A colour centre with 9 nuclei, in a field

An electron spin 1/2 has H = 50 Sᶻ + Σ A S·I (model values, MHz) with 2 × ¹³C (I = 1/2, A = 12), 3 × ¹³C (I = 1/2, A = 8), 3 × ¹³C (I = 1/2, A = 3) and 1 × ²⁹Si (I = 1/2, A = −40). Bound the lowest energy E at M = Sᶻ + Σ Iᶻ = −2, 0 and 3.

Bounds are rounded outwards (lower ones down, upper ones up), and the pieces' minima and the coefficients in Hψ/ψ are rounded down. Gains and percentages come from the printed bounds.

A star of bonds has no sign problem, so by Perron–Frobenius each group's total spin K is maximal in the lowest state, K = (1, 3/2, 3/2, 1/2). Give each a piece A S·K + βSᶻ − μm, with m = Sᶻ + Kᶻ. These sum to H − μM if Σβ = 50 + 3μ, and then E ≥ μM + the sum of their minima. Their lower Breit–Rabi levels are −A/4 − μm − ½√(A²(K+½)² + 2Aβm + β²), or AK/2 ± β/2 − μm in the stretched states m = ±(K+½). With μ = 0, β = (25, 18, 7, 0) gives E ≥ −20.671 − 16.731 − 6.385 − 10.000 = −53.787 at every M.

Barta's bound is E ≥ min Hψ/ψ for any ψ > 0, with the off-diagonal elements made negative. View a group as 2K qubits with n up, and take ψ = Π zⁿ. To the diagonal energy, flip-flops add −Σ|A|z(2K − n)/2 with the electron up, and −Σ|A|n/(2z) with it down.

M = −2. The basis state Sᶻ = −1/2, Kᶻ = (1, −1/2, −3/2, −1/2) gives E ≤ −(50 + 12×1 − 8×1/2 − 3×3/2 + 40×1/2)/2 = −36.75. With μ = −4 the minima are:
  A = 12, β = 16.1, at m = 1/2: −3 + 2 − ½√(18² + 193.2 + 16.1²) ≥ −14.933
  A = 8, β = 26, at m = −1: −2 − 4 − ½√(16² − 416 + 26²) ≥ −17.358
  A = 3, β = 3.2, at m = −2 (stretched): 2.25 − 1.6 − 8 ≥ −7.350
  A = −40, β = −7.3, at m = −1 (stretched): −10 + 3.65 − 4 ≥ −10.350
So E ≥ −14.933 − 17.358 − 7.350 − 10.350 + 8 = −41.991. With z = (2.4, 1.4, 0.28, 1), Hψ/ψ is at least:
  electron up, Σn = 2: −46.11 + 20.4n₁ + 9.6n₂ + 1.92n₃, least at (0, 0, 1, 1): −44.19
  electron down, Σn = 3: −20.75 − 8.5n₁ − 6.858n₂ − 6.858n₃, least at (2, 1, 0, 0): −44.608
So E ≥ −44.608 by Barta. Diagonalizing 24 states certifies [−39.7827, −39.7826], with ⟨Kᶻ⟩ ≈ (0.64, −0.29, −1.46, −0.46).

M = 0. The basis state Sᶻ = −1/2, Kᶻ = (1, 3/2, −3/2, −1/2) gives E ≤ −(50 + 12×1 + 8×3/2 − 3×3/2 + 40×1/2)/2 = −44.75. With μ = −2.7 the minima are:
  A = 12, β = 21.4, at m = 1/2: −3 + 1.35 − ½√(18² + 256.8 + 21.4²) ≥ −17.765
  A = 8, β = 18.16, at m = 1: −2 + 2.7 − ½√(16² + 290.56 + 18.16²) ≥ −14.102
  A = 3, β = 7.42, at m = −1: −0.75 − 2.7 − ½√(6² − 44.52 + 7.42²) ≥ −6.861
  A = −40, β = −5.08, at m = 0: 10 − ½√(40² + 5.08²) ≥ −10.161
So E ≥ −17.765 − 14.102 − 6.861 − 10.161 = −48.889. With z = (2.5, 2.5, 1, 1), Hψ/ψ is at least:
  electron up, Σn = 4: −63.75 + 21n₁ + 14n₂ + 3n₃, least at (0, 0, 3, 1): −54.75
  electron down, Σn = 5: −20.75 − 8.4n₁ − 5.6n₂ − 3n₃, least at (2, 3, 0, 0): −54.35
So E ≥ −54.75 by Barta. Diagonalizing 38 states certifies [−46.5604, −46.5603], with ⟨Kᶻ⟩ ≈ (0.96, 1.45, −1.46, −0.48).

M = 3. The basis state Sᶻ = −1/2, Kᶻ = (1, 3/2, 3/2, −1/2) gives E ≤ −(50 + 12×1 + 8×3/2 + 3×3/2 + 40×1/2)/2 = −49.25. With μ = 6 the minima are:
  A = 12, β = 27.2, at m = 1/2: −3 − 3 − ½√(18² + 326.4 + 27.2²) ≥ −24.643
  A = 8, β = 19, at m = 1: −2 − 6 − ½√(16² + 304 + 19²) ≥ −23.174
  A = 3, β = 7.2, at m = 1: −0.75 − 6 − ½√(6² + 43.2 + 7.2²) ≥ −12.474
  A = −40, β = 14.6, at m = −1 (stretched): −10 − 7.3 + 6 ≥ −11.300
So E ≥ −24.643 − 23.174 − 12.474 − 11.300 + 18 = −53.591. With z = (5.84, 9.25, 26.3, 1), Hψ/ψ is at least:
  electron up, Σn = 7: −298.68 + 41.04n₁ + 41n₂ + 40.95n₃, least at (0, 3, 3, 1): −52.83
  electron down, Σn = 8: −20.75 − 7.028n₁ − 4.433n₂ − 1.558n₃, least at (2, 3, 3, 0): −52.779
So E ≥ −52.83 by Barta. Diagonalizing 13 states certifies [−50.87034, −50.87033], with ⟨Kᶻ⟩ ≈ (0.98, 1.49, 1.50, −0.49).

Each bound's distance from the upper end of E's enclosure, relative to that end's gain below the basis state. The last two bounds optimize a log ψ that is quadratic in the n's:
M | gain | pieces | Barta | quadratic, lower | quadratic, upper
−2 | 3.0326 | 73% | 159% | −40.01 (7.5%) | −39.7761 (0.21%)
0 | 1.8103 | 129% | 452% | −46.597 (2.0%) | −46.5590 (0.072%)
3 | 1.62033 | 168% | 121% | −50.87034 (<0.01%) | −50.87033 (<0.01%)